Adding strictly correlated electrons to 5 sites of a square lattice

A finite lattice model has any number of electrons, at most one per site. The sites are A (0,0), B (0,1), C (4,0), D (4,1), E (5,1):

  A       C
  B       D E

The gate-screened pair energy 120(1/r − 1/√(r² + 36)) is rounded to w = 100, 65, 13, 13, 9, 8 at squared distances r² = 1, 2, 16, 17, 25, 26. For 0 ≤ x ≤ 0.65 the mean occupations are ρ = A x, B 0.8, C 0.35 + x, D 0.8, E 0.15 + x. A plan is a mixture of configurations (lists of occupied sites) with these means, and V(x) is the least mean repulsion of any plan.

The pair energies are
    B  C   D   E
A 100 13  13   8
B     13  13   9
C        100  65
D            100

Lower bounds. For a potential u on the sites, let c be the least of repulsion minus summed u over the 32 configurations. Averaging over a plan gives V(x) ≥ c + Σ u_i ρ_i(x), a line of slope u_A + u_C + u_E. Each u below is optimal at the stated x, and a configuration that attains c is in brackets.
1. At x = 0, u = (21, 22, 109, 109, 74) has c = 86 − 204 = −118 (ACE) and Σuρ = 154.05 + 204x, so V ≥ 36.05 + 204x.
2. At x = 0.65, u = (134, 135, 191, 226, 182) has c = 434 − 868 = −434 (ABCDE) and Σuρ = 382.95 + 507x, so V ≥ −51.05 + 507x.
3. Lines 1 and 2 cross at x ≈ 0.29, where u = (113, 114, 113, 148, 109) has c = 126 − 375 = −249 (ABD) and Σuρ = 265.5 + 335x, so V ≥ 16.5 + 335x.
4. Lines 1 and 3 cross at x ≈ 0.15, where u = (25, 26, 113, 148, 109) has c = 86 − 247 = −161 (ACE) and Σuρ = 195.1 + 247x, so V ≥ 34.1 + 247x.
5. Lines 2 and 3 cross at x ≈ 0.39, where u = (121, 122, 178, 213, 174) has c = 208 − 595 = −387 (ABCE) and Σuρ = 356.4 + 473x, so V ≥ −30.6 + 473x.
6. Lines 1 and 4 cross at x ≈ 0.05, where u = (25, 26, 113, 113, 74) has c = 86 − 212 = −126 (ACE) and Σuρ = 161.85 + 212x, so V ≥ 35.85 + 212x.
7. Lines 3 and 5 cross at x ≈ 0.34, where u = (121, 122, 121, 156, 117) has c = 208 − 481 = −273 (ABCE) and Σuρ = 282.3 + 359x, so V ≥ 9.3 + 359x.
8. Lines 2 and 5 cross at x ≈ 0.60, where u = (126, 127, 183, 218, 174) has c = 252 − 654 = −402 (ABCD) and Σuρ = 366.15 + 483x, so V ≥ −35.85 + 483x.

Upper bounds. At both ends, and wherever the highest line changes, a plan attains it:
x = 0: 0.65 BD + 0.15 CD + 0.1 BCE + 0.05 BC + 0.05 CE costs 0.65·13 + 0.15·100 + 0.1·87 + 0.05·13 + 0.05·65 = 36.05.
Lines 1 and 6, x = 0.2/8 = 0.025: 0.625 BD + 0.175 CD + 0.15 BCE + 0.025 ACE + 0.025 BC costs 0.625·13 + 0.175·100 + 0.15·87 + 0.025·86 + 0.025·13 = 41.15.
Lines 6 and 4, x = 1.75/35 = 0.05: 0.6 BD + 0.15 BCE + 0.15 CD + 0.05 ACE + 0.05 BCD costs 0.6·13 + 0.15·87 + 0.15·100 + 0.05·86 + 0.05·126 = 46.45.
Lines 4 and 3, x = 17.6/88 = 0.2: 0.35 BCD + 0.3 BD + 0.2 ACE + 0.15 BDE costs 0.35·126 + 0.3·13 + 0.2·86 + 0.15·122 = 83.5.
Lines 3 and 7, x = 7.2/24 = 0.3: 0.45 BCD + 0.25 BDE + 0.2 ACE + 0.1 ABD costs 0.45·126 + 0.25·122 + 0.2·86 + 0.1·126 = 117.
Lines 7 and 5, x = 39.9/114 = 0.35: 0.5 BCD + 0.2 ACE + 0.15 ABDE + 0.15 BDE costs 0.5·126 + 0.2·86 + 0.15·243 + 0.15·122 = 134.95.
Lines 5 and 8, x = 5.25/10 = 0.525: 0.325 BCD + 0.2 ABCE + 0.2 ACDE + 0.15 BCDE + 0.125 ABDE costs 0.325·126 + 0.2·208 + 0.2·299 + 0.15·300 + 0.125·243 = 217.725.
Lines 8 and 2, x = 15.2/24 = 19/30: 11/30 BCDE + 13/60 ABCD + 0.2 ABCE + 0.2 ACDE + 1/60 ABDE costs (11/30)·300 + (13/60)·252 + 0.2·208 + 0.2·299 + (1/60)·243 = 270.05.
x = 0.65: 0.35 BCDE + 0.2 ABCD + 0.2 ABCE + 0.2 ACDE + 0.05 ABCDE costs 0.35·300 + 0.2·252 + 0.2·208 + 0.2·299 + 0.05·434 = 278.5.
Mixing neighbouring plans attains it in between, so V is exact throughout. Its greatest sag below its end-to-end chord is 31.65, and relative to that the largest gap was 57% with 2 lines, 22% with 3 or 4, 3.1% with 5 or 6 and 2.4% with 7.

At a kink two potentials are optimal, so their difference stops a combination of counts n from fluctuating:
x | slope | in every optimal plan
0.025 | 204 → 212 | n(ABCD) = 2
0.05 | 212 → 247 | n(DE) = 1
0.2 | 247 → 335 | n(AB) = 1
0.3 | 335 → 359 | n(ABCDE) = 3
0.35 | 359 → 473 | n(CDE) = 2
0.525 | 473 → 483 | n(ABCD) = 3
19/30 | 483 → 507 | n(ABCDE) = 4
For any bias b between 359 and 473, V(x) − bx is least at x = 0.35. Of the slope's overall rise of 303, the kinks where the total number is sharp carry 24 at x = 0.3 (three electrons) and 24 at x = 19/30 (four electrons).